Sum-rule bounds on the polarizability of HNCl⁺

HNCl⁺ lies in the yz plane, with z pointing from N to Cl and H on the +y side. It has N–H = 1.05 Å, N–Cl = 1.57 Å and ∠HNCl = 109°. Ĥ is the Coulomb Hamiltonian of 8 electrons (16 more are frozen) in 8 orbitals: 8a′² 9a′² 2a″² 10a′² of Hartree–Fock (RHF) in aug-cc-pVDZ, and the 4 virtual combinations spanning their coupled response to an electric field along y. Its rounded integrals define a finite-basis problem, not the continuum one. Energies are in Eh, with totals counted from E(RHF) = −514.072 Eh. The Fock levels are 8a′ −1.023 (49% on N), 9a′ −0.922 (58% on N), 2a″ −0.851 (75% on Cl), 10a′ −0.757 (70% on Cl), v₁ −0.006, v₂ 0.112, v₃ 0.133 and v₄ 0.234. Percentages are uncertified weights of orbitals on atoms and, below, of vectors in excitations i → a of the RHF determinant (only the largest are listed).

ψ is the lowest of 924 ¹A′ states (in Cs). An excited state n, at ω above it, has strength s = |⟨n|Y|ψ⟩|², where Y sums the electrons' coordinates. Bound α_yy = 2Σs/ω in atomic units, from the sums m_k = Σsωᵏ, which are expectation values in ψ, and a sharp floor under ω. Bounds are rounded outwards. Widths are taken from the printed bounds; other table entries, intermediate steps and diagnostics use unrounded values.

Y takes ψ into 923 excited ¹A′ states, as 24% 8a′ → v₁, 20% 2a″ → v₃ and 19% 10a′ → v₂. The lowest (95% 10a′ → v₁) has ω ≥ Δ = 0.463. Both ψ and Δ come from an untimed diagonalization, and are then verified. The sums are m₀ = 5.31025, m₁ = 4.08863, m₂ = 3.19909 and m₃ = 2.54818. Putting every ω at Δ gives Unsöld's α_yy ≤ 2m₀/Δ = 10.621/0.463 ≈ 23.0. The mean is a₁ = m₁/m₀ = 0.76995, so by convexity α_yy ≥ 10.621/0.76995 ≈ 13.79. With the variance b₁² = m₂/m₀ − a₁² ≈ 0.00961, the worst case is a 2×2 matrix with elements a₁, b₁ and a* that has one level at Δ. That needs a* = 0.463 + 0.00961/(0.76995 − 0.463) ≈ 0.4943, so α_yy ≤ 10.621/(0.76995 − 0.00961/0.4943) ≈ 14.16. From m₃ the true element is a₂ ≈ 0.8959, and 10.621/(0.76995 − 0.00961/0.8959) > 13.988 is a lower bound again. In general the sums through m_2k fix k Lanczos steps, and α_yy = 2m₀/(a₁ − b₁²/(a₂ − b₂²/…)). As the derivatives of 1/ω alternate in sign, this is too low when cut off after a_k (Gauss), and too high when closed by the a* that puts a pole at Δ (Radau):
k | a_k | b_k | a* | α_yy ≥ | ≤ | width/middle
1 | 0.7699 | 0.09805 | 0.4943 | 13.79 | 14.16 | 2.6%
2 | 0.8959 | 0.4302 | 0.9238 | 13.988 | 14.046 | 0.41%
3 | 1.634 | 0.5357 | 0.8668 | 14.0173 | 14.0261 | 0.063%
4 | 2.034 | 0.7239 | 0.9120 | 14.0205 | 14.0220 | 0.011%

The 4 steps take 5 ms. At k = 2, Gauss puts the rounded strengths 4.090 at 0.716 and 1.220 at 0.949, and Radau 0.275 at 0.463, 4.961 at 0.778 and 0.074 at 1.348. The uncertified spectrum's main lines are 0.759 at 0.585 (69% 10a′ → v₂), 0.385 at 0.731 (57% 8a′ → v₁) and 3.03 at 0.793 (56% 9a′ → v₂). Radau's pole at Δ gives 8.4% of its bound, but the real level only 0.072% of α_yy. The upper side has 43% of the unrounded slack. The oscillator strengths sum to 2m₁ = 8.18, against 8 active electrons, and Kirkwood's continuum formula 4m₀²/8 = 14.10 is no lower bound here: it exceeds the upper one.

For comparison, coupled Hartree–Fock with all electrons and all of aug-cc-pVDZ gives α_yy = 14.7 (uncertified). At a frequency ν < 0.463, 2/ω becomes 1/(ω − ν) + 1/(ω + ν). At k = 4, the ν² coefficient of α_yy lies in [25.778, 25.858], and α_yy(ν) in:
ν | k = 1 | k = 2 | k = 4
0.14 | [14.26, 14.75] | [14.499, 14.593] | [14.5463, 14.5500]
0.28 | [15.8, 17.1] | [16.29, 16.64] | [16.421, 16.448]
0.42 | [19.6, 28.6] | [20.5, 24.9] | [21.21, 21.98]

Changing N–Cl from 1.57 Å, with new orbitals:
N–Cl | Δ | m₀ | a₁ | b₁ | α_yy at k = 1 | at k = 4
1.40 Å | 0.424 | 5.151 | 0.7818 | 0.109 | [13.17, 13.64] | [13.4577, 13.4601]
1.80 Å | 0.495 | 5.501 | 0.7548 | 0.0913 | [14.57, 14.89] | [14.7862, 14.7873]
2.10 Å | 0.509 | 5.656 | 0.7331 | 0.0794 | [15.42, 15.68] | [15.6117, 15.6124]

So α_yy rises at each step from 1.40 Å to 2.10 Å.